At which order in the interaction does each density-matrix bound fail? FCC⁻, (8e, 7o)

The model geometry is linear, with these bond lengths in Å: C1–C2 1.25; C2–F 1.33. H is the Coulomb Hamiltonian of 8 electrons in the 7 active orbitals of a ¹A₁ CASSCF/def2-SVP solution, with 7 inner orbitals (5 a₁, 1 b₁, 1 b₂) kept full. The orbitals listed are the canonical Hartree–Fock orbitals of this H. This finite model is defined by its integrals in double precision, and its lower bounds say nothing about the continuum.

Orbitals (C2v labels; main atomic weights):
1 (a₁): σ(C1–C2); C1 2s 36%, C2 2s 32%, C2 2p 20%
2 (a₁): σ on C1; C1 2p 54%, C1 2s 39%
3 (b₁), 4 (b₂): π(C1–C2); C2 2p 55%, C1 2p 44%
5 (b₁), 6 (b₂): π*(C1–C2); C1 2p 55%, C2 2p 42%
7 (a₁): σ*(C1–C2); C2 2s 49%, C1 2p 29%

The determinant Φ with occupations |2222000⟩ lies at −174.8810 hartree. E is H's lowest singlet eigenvalue, in millihartree (mEh) from there, and −E will be called the correlation energy. Now let F be Φ's Fock operator and H(λ) = F + λ(H − F), with integrals again in double precision. E(λ) is its lowest singlet eigenvalue minus ⟨Φ|H(λ)|Φ⟩. How do the lower bounds on E(λ)/λ² depend on λ?

Energy bounds are rounded outwards (lower ones down, upper ones up). The gaps and percentages that follow come from the printed numbers.

⟨H⟩ is linear in the one- and two-electron density matrices (the moments), so its minimum under conditions that every state obeys is a lower bound, here certified in interval arithmetic. The minimizing moments are called the optimum. With annihilators a, occupations n = a†a and their total N, ⟨B†B⟩ ≥ 0 for any linear combination B of monomials aa (D), a†a† (Q) or a†a (G). For aaa (T1) or a†aa (T2), the three-electron terms cancel in ⟨B†B + BB†⟩ ≥ 0. The moments are spin-invariant, and obey the sum rules ⟨X(N − 8)⟩ = ⟨XS_z⟩ = 0 for X = 1 or a†a.

The orbital energies are −690, −156, −115, −115, 623, 623, 1034 mEh. As λ → 0, E/λ² tends to the MP2 energy. In it, moving electrons i,j → a,b gives −c(x² + y² − xy)/Δ, with the repulsion integrals x = (i,a|j,b) and y = (i,b|j,a), the rise Δ in orbital energies, and c = 1, 2 or 4 orderings of the indices. The largest terms are:
3,4 → 5,6: (3,5|4,6) = 110 and (3,6|4,5) = 14, so −4×(110² + 14² − 110×14)/1476 = −29.1
3,3 → 5,5: (3,5|3,5) = 137, so −137²/1476 = −12.7
4,4 → 6,6: (4,6|4,6) = 137, so −137²/1476 = −12.7
1,3 → 5,7: (1,5|3,7) = 33 and (1,7|3,5) = 91, so −4×(33² + 91² − 33×91)/2462 = −10.3
1,4 → 6,7: (1,6|4,7) = 33 and (1,7|4,6) = 91, so −4×(33² + 91² − 33×91)/2462 = −10.3
2,3 → 5,7: (2,5|3,7) = 4 and (2,7|3,5) = 55, so −4×(4² + 55² − 4×55)/1928 = −5.9
2,4 → 6,7: (2,6|4,7) = 4 and (2,7|4,6) = 55, so −4×(4² + 55² − 4×55)/1928 = −5.9
From unrounded integrals, all terms add up to −98.45 (uncertified).

Bounds on E/λ², from above by the numerically exact full-CI state Ψ, with each gap as a share of that correlation energy. Pauli caps each spin orbital at one electron, and – was not solved.
λ | weight of Φ | upper | D+Pauli | DQ | DG | DQG | DQG+T1 | DQG+T1+T2
1/32 | 0.99995 | −98.600 | −36833 (37256%) | −424 (330%) | −110.29 (12%) | −100.99 (2.4%) | −99.620 (1.0%) | –
1/16 | 0.99978 | −98.755 | −19238 (19381%) | −428 (333%) | −110.62 (12%) | −101.19 (2.5%) | −99.793 (1.1%) | –
1/8 | 0.9991 | −99.0856 | −10457 (10454%) | −436 (340%) | −111.31 (12%) | −101.62 (2.6%) | −100.172 (1.1%) | −99.0880 (0.0024%)
1/4 | 0.9964 | −99.8300 | −6044 (5954%) | −453 (354%) | −112.93 (13%) | −102.66 (2.8%) | −101.084 (1.3%) | −99.8456 (0.016%)
1/2 | 0.9848 | −101.7519 | −3803 (3638%) | −490 (382%) | −117.29 (15%) | −105.54 (3.7%) | −103.613 (1.8%) | −101.8574 (0.10%)
1 | 0.928 | −108.580 | −2656 (2346%) | −570 (425%) | −132.7 (22%) | −116.26 (7.1%) | −112.93 (4.0%) | −109.319 (0.68%)
2 | 0.200 | −178.27 | −1800 (910%) | −788 (342%) | −244.0 (37%) | −206.2 (16%) | −198.5 (11%) | −185.56 (4.1%)
−1/2 | 0.9864 | −96.6361 | −5203 (5284%) | −366 (279%) | −106.90 (11%) | −99.34 (2.8%) | −98.236 (1.7%) | −96.6950 (0.061%)
−1 | 0.948 | −95.379 | −3104 (3154%) | −326 (242%) | −106.52 (12%) | −99.90 (4.7%) | −98.97 (3.8%) | −95.749 (0.39%)
seconds at λ = 1 | – | – | 0.04 | 0.05 | 0.08 | 0.1 | 0.2 | 0.9

If a gap in E goes as λᵖ, then doubling λ multiplies the gap in E/λ² by 2ᵖ⁻².
conditions | λ | p
D+Pauli | 1/32 to 1/16 | 2 + log₂(19139.245/36734.4) = 1.1
DQ | 1/32 to 1/16 | 2 + log₂(329.245/325.4) = 2.0
DG | 1/32 to 1/16 | 2 + log₂(11.865/11.69) = 2.0
DQG | 1/32 to 1/16 | 2 + log₂(2.435/2.39) = 2.0
DQG+T1 | 1/32 to 1/16 | 2 + log₂(1.038/1.020) = 2.0
DQG+T1+T2 | 1/8 to 1/4 | 2 + log₂(0.0156/0.0024) = 4.7
To judge by these couplings: D+Pauli fails already at first order; DQ, DG, DQG and DQG+T1 get the second-order (MP2) term wrong; DQG+T1+T2 has an error that falls much faster than λ².

An eigenvalue is the least value of a condition's mean square over B with coefficients of norm 1. These are uncertified, like the moments below (– if above −10⁻⁵).
λ | 1/8 | 1/4 | 1/2 | 1 | 2 | −1/2 | −1
G at the DQ optimum | −0.027 | −0.11 | −0.40 | −1.2 | −1.7 | −0.23 | −0.55
T1 at the DQG optimum | −0.00005 | −0.00022 | −0.0011 | −0.0063 | −0.072 | −0.00027 | −0.00080
T2 at the DQG optimum | −0.00006 | −0.00028 | −0.0014 | −0.0080 | −0.14 | −0.00041 | −0.0020

At λ = 1/4, the DQ optimum violates G, for example on orbitals 3, 4 [π(C1–C2)] and 5, 6 [π*(C1–C2)]. Take B₁ = a†₅↓a₃↓, B₂ = a†₆↑a₄↑ and B₃ = a†₃↑a₅↑.
rounded mean of | Ψ | DQ
B₁†B₁ = n₃↓(1−n₅↓) = n₃↓ − n₃↓n₅↓ | 0.998 | 0.995
B₂†B₂ = n₄↑(1−n₆↑) = n₄↑ − n₄↑n₆↑ | 0.998 | 0.995
B₃†B₃ = (1−n₃↑)n₅↑ = n₅↑ − n₃↑n₅↑ | 0.001 | 0.005
B₁†B₂ = a†₃↓a₅↓a†₆↑a₄↑ = −a†₃↓a†₆↑a₅↓a₄↑ | 0.001 | 0.000
B₁†B₃ = a†₃↓a₅↓a†₃↑a₅↑ = a†₃↑a†₃↓a₅↓a₅↑ | −0.024 | −0.072
B₂†B₃ = a†₄↑a₆↑a†₃↑a₅↑ = a†₃↑a†₄↑a₆↑a₅↑ | −0.016 | −0.074
For B = B₁ + B₂ + 10B₃, the last column gives ⟨B†B⟩ = 0.995 + 0.995 + 100×0.005 + 2×0.000 − 20×0.072 − 20×0.074 = −0.430, against 1.298 in Ψ.

At λ = 1/4, the DQG optimum violates T1, for example on orbitals 2 [σ on C1], 3 [π(C1–C2)] and 5 [π*(C1–C2)]. Take B₁ = a₃↑a₂↓a₂↑ and B₂ = a₅↓a₅↑a₃↑ (braces are anticommutators).
rounded mean of | Ψ | DQG
{B₁†, B₁} = n₂↑n₂↓n₃↑ + (1−n₂↑)(1−n₂↓)(1−n₃↑) = 1 − n₂↑ − n₂↓ − n₃↑ + n₂↑n₂↓ + n₂↑n₃↑ + n₂↓n₃↑ | 0.99806 | 0.99816
{B₂†, B₂} = n₃↑n₅↑n₅↓ + (1−n₃↑)(1−n₅↑)(1−n₅↓) | 0.00013 | 0.00007
{B₁†, B₂} = [n₃↑ + (1−n₃↑)]a†₂↑a†₂↓a₅↓a₅↑ = a†₂↑a†₂↓a₅↓a₅↑ | −0.00869 | −0.01022
In the last column the cross term's size exceeds the Cauchy–Schwarz limit √(0.99816×0.00007) = 0.00836. For B = B₁ + 71B₂, ⟨B†B + BB†⟩ = 0.99816 + 5041×0.00007 − 142×0.01022 = −0.10021, against 0.41941 in Ψ.

At λ = 1/4, the DQG optimum violates T2, for example on orbitals 2 [σ on C1] and 7 [σ*(C1–C2)]. For B = a†₂↓a₇↑a₂↑, {B†, B} = n₂↑(1−n₂↓)n₇↑ + (1−n₂↑)n₂↓(1−n₇↑) = n₂↓ − n₂↑n₂↓ + n₂↑n₇↑ − n₂↓n₇↑ has the mean 0.00002 in Ψ, but −0.00003 in that optimum.

At λ = 2, the DQ optimum violates G, for example on orbitals 3 [π(C1–C2)] and 5 [π*(C1–C2)]. Take B₁ = a†₅↓a₃↓ and B₂ = a†₃↑a₅↑.
rounded mean of | Ψ | DQ
B₁†B₁ = n₃↓(1−n₅↓) = n₃↓ − n₃↓n₅↓ | 0.477 | −0.117
B₂†B₂ = (1−n₃↑)n₅↑ = n₅↑ − n₃↑n₅↑ | 0.314 | −0.131
B₁†B₂ = a†₃↓a₅↓a†₃↑a₅↑ = a†₃↑a†₃↓a₅↓a₅↑ | −0.332 | −0.539
The last column's −0.131 for B₂ is already impossible, and the cross term makes it worse. For B = B₁ + B₂, ⟨B†B⟩ = −0.117 − 0.131 − 2×0.539 = −1.326, against 0.127 in Ψ.

At λ = −1, the DG optimum violates Q, for example on orbitals 2 [σ on C1], 3 [π(C1–C2)] and 5 [π*(C1–C2)]. Take B₁ = a†₅↑a†₅↓, B₂ = a†₃↑a†₃↓ and B₃ = a†₂↑a†₂↓.
rounded mean of | Ψ | DG
B₁†B₁ = (1−n₅↑)(1−n₅↓) = 1 − n₅↑ − n₅↓ + n₅↑n₅↓ | 0.9649 | 0.9630
B₂†B₂ = (1−n₃↑)(1−n₃↓) = 1 − n₃↑ − n₃↓ + n₃↑n₃↓ | 0.0074 | 0.0078
B₃†B₃ = (1−n₂↑)(1−n₂↓) = 1 − n₂↑ − n₂↓ + n₂↑n₂↓ | 0.0019 | 0.0033
B₁†B₂ = a₅↓a₅↑a†₃↑a†₃↓ = a†₃↑a†₃↓a₅↓a₅↑ | 0.0822 | 0.0921
B₁†B₃ = a₅↓a₅↑a†₂↑a†₂↓ = a†₂↑a†₂↓a₅↓a₅↑ | 0.0251 | 0.0479
B₂†B₃ = a₃↓a₃↑a†₂↑a†₂↓ = a†₂↑a†₂↓a₃↓a₃↑ | 0.0025 | 0.0011
For B = B₁ − 6B₂ − 5B₃, the last column gives ⟨B†B⟩ = 0.9630 + 36×0.0078 + 25×0.0033 − 12×0.0921 − 10×0.0479 + 60×0.0011 = −0.1919, against 0.1914 in Ψ.

The DQ gap is 19 times the DG gap with repulsion (λ = 1), and 21 times it with attraction (λ = −1).